The two lowest ¹S levels of Be²⁺, with all forces screened at κ = 0.4

Two electrons move in continuous space around a fixed nucleus of charge 4. In atomic units,
H = p₁²/2 + p₂²/2 − 4exp(−0.4r₁)/r₁ − 4exp(−0.4r₂)/r₂ + exp(−0.4r₁₂)/r₁₂.
The ¹S sector has L = 0, even parity and symmetry in the positions of 1 and 2. Its continuum starts at E∞, the screened 1s energy of Be³⁺. Enclose its lowest levels E₁ ≤ E₂, relative to the binding energies Bₖ = E∞ − Eₖ, taking the bound on E₃ from a homotopy.

Bounds and the final ranges are rounded outwards (lower ends down, upper ends up), but Ritz values along the path to the nearest. Gaps, shortfalls and margins come from the printed numbers, unless stated otherwise.

The start. Dropping exp(−0.4r₁₂)/r₁₂ leaves H(0), two electrons in −4exp(−0.4r)/r. Counting nodes in interval arithmetic gives −6.512928490 ≤ E∞ ≤ −6.512928489. Every other orbital lies above −0.80, and twice that exceeds E∞, so below E∞ one electron stays in 1s. Screening raises a level by between 0 and 1.6:
orbital | Coulomb | screened ≥ | Coulomb + 1.6
1s | −8.00000 | −6.51293 | −6.40000
2s | −2.00000 | −0.79889 | −0.40000
3s | −0.88889 | −0.05134 | 0.71111
There is no 4s level below −0.01.
Adding E∞, the lowest ¹S levels of H(0) are at least −13.0259 (1s²), −7.3119 (1s2s), −6.5643 (1s3s) and −6.5230 (all the rest).

The homotopy. H(t) = H(0) + t exp(−0.4r₁₂)/r₁₂ increases with t, so a lower bound on a level holds for all later t. Each step picks a t at which level j is still under the known bound ρ on level j + 1, and bounds level j by Temple's inequality, Eⱼ ≥ ⟨H⟩ − σ²/(ρ − ⟨H⟩), for a function of 81 terms with variance σ². It starts from H(0)'s level 4, and rounds each bound down:
t | known | ⟨H(t)⟩ | σ² | new
0.515 | E₄ ≥ −6.523 | −6.52974 | 3.97e-5 | E₃ ≥ −6.5357
So the index falls from 4 to 3, and that level's Ritz value at t = 1 is −6.5148.

The lowest Ritz values along the path, in the homotopy's space of 81 terms:
t | E₁ | E₂ | E₃
0 | −13.0259 | −7.3118 | −6.5643
0.25 | −12.5054 | −7.1794 | −6.5450
0.5 | −12.0041 | −7.0603 | −6.5305
0.75 | −11.5218 | −6.9544 | −6.5205
1 | −11.0583 | −6.8611 | −6.5148

Temple and Lehmann. Take the bound on E₃ as ρ = −6.5357. No level lies between E₂ and ρ, so (H − E₂)(H + 6.5357) ≥ 0. Any ψ with ⟨H⟩ < −6.5357 and variance σ² then gives E₂ ≥ ⟨H⟩ − σ²/(−6.5357 − ⟨H⟩). Temple's bound uses the second Rayleigh–Ritz function, and Lehmann's the function that maximizes the right-hand side, among
ψ = P(Ω) exp(−4r₁ − 2r₂) + P(Ω − 2) exp(−6r₁ − 6r₂) + (1 ↔ 2),
where each P(n) is any polynomial of degree n in r₁, r₂, r₁₂ (absent for n < 0). The table gives the Ritz upper bound, that function's variance, the two lower bounds, and the gap from Lehmann to Ritz.
Ω | terms | Ritz | σ² | Temple | Lehmann | gap/B₂ | seconds
1 | 4 | −6.64 | 1.58 | −22 | −11.5 | 14 | 0.03
2 | 11 | −6.83 | 0.341 | −8.0 | −7.12 | 0.83 | 0.07
3 | 23 | −6.857 | 0.0888 | −7.14 | −6.893 | 0.10 | 0.2
4 | 42 | −6.8607 | 0.0106 | −6.894 | −6.8647 | 0.011 | 0.3
5 | 69 | −6.86109 | 0.00198 | −6.8672 | −6.86167 | 0.0017 | 0.6
6 | 106 | −6.861132 | 2.28e-4 | −6.86184 | −6.861225 | 2.7e-4 | 1
7 | 154 | −6.861136 | 3.88e-5 | −6.86126 | −6.861162 | 7.5e-5 | 3
At Ω = 2, by the unrounded values, Lehmann gives up about 0.0085 in ⟨H⟩ to cut σ² from 0.341 to 0.0852. Interval arithmetic certifies −6.861162 ≤ E₂ ≤ −6.861136, and the upper bound gives the scale B₂ ≈ 0.3482.

A certificate of 9 terms:
ψ = (r₂ − 2.2r₂² − 0.13r₁² + 0.87r₂³ − 0.28r₂⁴) exp(−4r₁ − 2r₂) + (0.59 + 1.5r₂ + 0.2r₁₂ + 1.3r₂r₁₂) exp(−6r₁ − 6r₂) + (1 ↔ 2)
has ⟨H⟩ ≈ −6.856 and σ² ≈ 0.0416. Subtracting 0.0416/0.3203 gives E₂ ≥ −6.99, which is 0.37 B₂ short of the upper bound. Refitting without each term in turn, with unrounded coefficients, multiplies the shortfall by 6.9, 6.0, 1.6, 2.2, 2.6, 10, 3.3, 1.3, 1.5.

Where the slack in E₂ is. By quadrature, each range of the larger distance holds these shares of the Ritz function's probability and variance:
max(r₁, r₂) | probability at Ω = 6 | σ² at Ω = 2 | σ² at Ω = 6
below 0.1 | < 0.1% | 16.7% | 46.3%
0.1 to 0.5 | 3.8% | 53.8% | 28.7%
0.5 to 2 | 43.5% | 20.8% | 10.6%
2 to 6 | 52.5% | 8.7% | 12.7%
above 6 | 0.2% | < 0.1% | 1.7%

Level 1. The lower bound on E₂, rounded down, now serves as ρ = −6.87, with
ψ = P(Ω) exp(−4r₁ − 4r₂) + P(Ω − 2) exp(−8.8r₁ − 8.8r₂) + (1 ↔ 2).
Ω | terms | Ritz | σ² | Temple | Lehmann | gap/B₁ | seconds
0 | 1 | −10.88 | 4.55 | −12.1 | −12.1 | 0.27 | 0.03
1 | 3 | −11.042 | 0.832 | −11.25 | −11.131 | 0.020 | 0.04
2 | 8 | −11.0578 | 0.0795 | −11.077 | −11.0676 | 0.0022 | 0.1
3 | 16 | −11.05818 | 0.0169 | −11.0623 | −11.0607 | 5.5e-4 | 0.3
5 | 47 | −11.058281 | 5.38e-4 | −11.05841 | −11.058359 | 1.7e-5 | 0.8
7 | 104 | −11.05828306 | 1.91e-5 | −11.0582877 | −11.0582856 | 5.6e-7 | 2
So −11.0582856 ≤ E₁ ≤ −11.05828306, and the upper bound gives the scale B₁ ≈ 4.545.

A certificate of 8 terms:
ψ = (1 + 0.4r₁₂ + 0.91r₂² − 0.37r₁r₂ + 0.67r₂r₁₂ − 0.4r₁₂² − 0.53r₂²r₁₂ + 0.15r₁₂³) exp(−4r₁ − 4r₂) + (1 ↔ 2)
has ⟨H⟩ ≈ −11.05636 and σ² ≈ 0.0290. Subtracting 0.0290/4.18636 gives E₁ ≥ −11.0633, which is 0.0011 B₁ short of the upper bound. Refitted without each term in turn, the shortfall grows by factors of 550, 24, 9.9, 3.8, 3.2, 6.1, 1.7, 2.1.

What mattered for E₁. With the space at Ω = 5 restricted in one way at a time, the unrounded bounds lie this far from the unrounded Ritz value at Ω = 7, in units of B₁:
restriction | terms | Ritz above | Lehmann below
full space | 47 | 3.6e-7 | 1.7e-5
without exp(−8.8r₁ − 8.8r₂) | 34 | 1.9e-6 | 8.7e-5
no r₁₂ in P | 18 | 0.0062 | 0.076
even powers of r₁₂ in P | 28 | 9.5e-4 | 0.047
P linear in r₁₂ | 31 | 1.2e-4 | 0.0042
P quadratic in r₁₂ | 39 | 4.9e-6 | 2.6e-4

What the starting level buys:
start at t = 0 | steps in t | E₃ ≥ | margin over E₂'s upper bound, in B₂
E₃ ≥ −6.5643 | none | −6.5643 | 0.85
E₄ ≥ −6.523 | 0.515 | −6.5357 | 0.93

What follows. One unit of energy is about 27.211 eV, and the approximate values come from the lower ends. The last 2 columns show how far each lower bound falls short of the best upper one, divided by that level's scale.
k | Bₖ | ≈ Bₖ in eV | H(0) | Lehmann
1 | 4.54535457 to 4.54535712 | 124 | 0.43 | 5.6e-7
2 | 0.348207 to 0.348234 | 9.48 | 1.3 | 7.5e-5
The third ¹S level is bound by at most 0.023.